Entropy of a sixteen-vertex model on the square lattice

Each edge of the infinite square lattice is empty (0) or carries a bond (1). A vertex has Boltzmann weight 1 with no bond, one bond, two bonds in line, three bonds or four bonds; and is otherwise forbidden. Bound κ = lim Z^(1/N), where Z sums these weights on a rectangle of N vertices, with the outgoing edges free. The entropy per vertex is ln κ.

Bounds are rounded outwards (lower ones down, upper ones up), and the gaps between them come from the printed numbers.

Let λₙ and μₙ be the growth factors of Z per row on an open strip and on a cylinder, with rows of n vertices. Building Z column by column instead uses a matrix S that is symmetric, because the weights are mirror symmetric. Rayleigh's principle for S, with half of a strip as trial vector, gives κ^(n−m) ≥ λₙ/λₘ for even m < n, and tr Sⁿ gives κⁿ ≤ μₙ for even n (Calkin–Wilf).

Each growth factor is the top eigenvalue of a transfer matrix T, in which a row stands for the n edges that lead to the next. Rows equivalent under spatial symmetry or exchanging 0 with 1 form one class. Entry (i, j) sums the weights of all rows of class j that can follow one of class i. Rows that are forbidden, or that nothing can follow, are left out.

With no vertices a row is one free edge, so λ₀ = 2.
Strip of 1, on 0 alone: λ₁ = 6.
Strip of 2, on 00, 01: T = [10 8; 8 10], so λ₂ = 18.
Cylinder of 2, joined both ways round, on 00, 01: T = [6 4; 4 6], so μ₂ = 10.
Strip of 3, on 000, 001, 010: T = [18 24 12; 12 30 12; 12 24 18], so λ₃ = 54.
Cylinder of 3, on 000, 001: T = [10 18; 6 22], so μ₃ = 28.
Strip of 4, on 0000, 0001, 0010, 0011, 0101, 0110: T = [34 40 40 16 16 16; 20 50 32 20 20 20; 20 32 50 20 20 20; 16 40 40 34 16 16; 16 40 40 16 34 16; 16 40 40 16 16 34], so λ₄ = 162.
Cylinder of 4, on 0000, 0001, 0011, 0101: T = [18 40 16 8; 10 42 20 10; 8 40 26 8; 8 40 16 18], so μ₄ = 82.
Strip of 5, on 00000, 00001, 00010, 00011, 00100, 00101, 00110, 01001, 01010, 01110: T = [66 72 72 48 36 48 48 48 24 24; 36 90 48 60 24 60 48 60 24 36; 36 48 90 60 24 48 60 60 36 24; 24 60 60 102 24 60 60 48 24 24; 36 48 48 48 66 72 72 48 24 24; 24 60 48 60 36 90 48 60 36 24; 24 48 60 60 36 48 90 60 24 36; 24 60 60 48 24 60 60 102 24 24; 24 48 72 48 24 72 48 48 66 36; 24 72 48 48 24 48 72 48 36 66], so λ₅ = 486.
Cylinder of 6, on 000000, 000001, 000011, 000101, 000111, 001001, 001011, 010101: T = [66 204 120 120 48 60 96 16; 34 166 132 132 60 66 120 20; 20 132 166 120 84 60 132 16; 20 132 120 166 66 60 132 34; 16 120 168 132 106 48 120 20; 20 132 120 120 48 106 168 16; 16 120 132 132 60 84 166 20; 16 120 96 204 60 48 120 66], so μ₆ = 730.

Each eigenvalue lies between a Rayleigh quotient and the largest ratio (Tv)ᵢ/vᵢ of a positive vector (Collatz–Wielandt), and what follows uses those enclosures unrounded, or the exact values. The table skips some odd n, takes the best m, and gives the least gap so far in ln κ over the entropy, Δ ≈ 1.10 per vertex.
n | m | κ ≥ | κ ≤ | gap/Δ | time
1 | 0 | 3.0000 | – | – | <0.01 s
2 | 0 | 3.0000000000 | 3.1622776602 | 4.8% | <0.01 s
3 | 2 | 3.0000 | – | 4.8% | <0.01 s
4 | 2 | 3.0000 | 3.0093 | 0.28% | <0.01 s
5 | 4 | 3.0000 | – | 0.28% | <0.01 s
6 | 4 | 2.99999 | 3.00069 | 0.021% | <0.01 s
8 | 6 | 2.999999 | 3.000058 | 0.0018% | <0.01 s
10 | 8 | 2.9999999 | 3.0000051 | 0.00015% | <0.01 s
12 | 10 | 2.99999999 | 3.00000048 | 1.5×10⁻⁵% | 0.04 s
14 | 12 | 2.999999999 | 3.000000045 | 1.4×10⁻⁶% | 0.2 s
16 | 14 | 2.9999999999 | 3.0000000044 | 1.3×10⁻⁷% | 0.8 s

Altogether 3.0000000000 ≤ κ ≤ 3.0000000044, so 1.0986122886 ≤ ln κ ≤ 1.0986122902. Averaging each vertex weight independently, like Pauling, gives κ ≈ 4 × 12/16 = 3.0000, whose logarithm is not excluded by the bounds.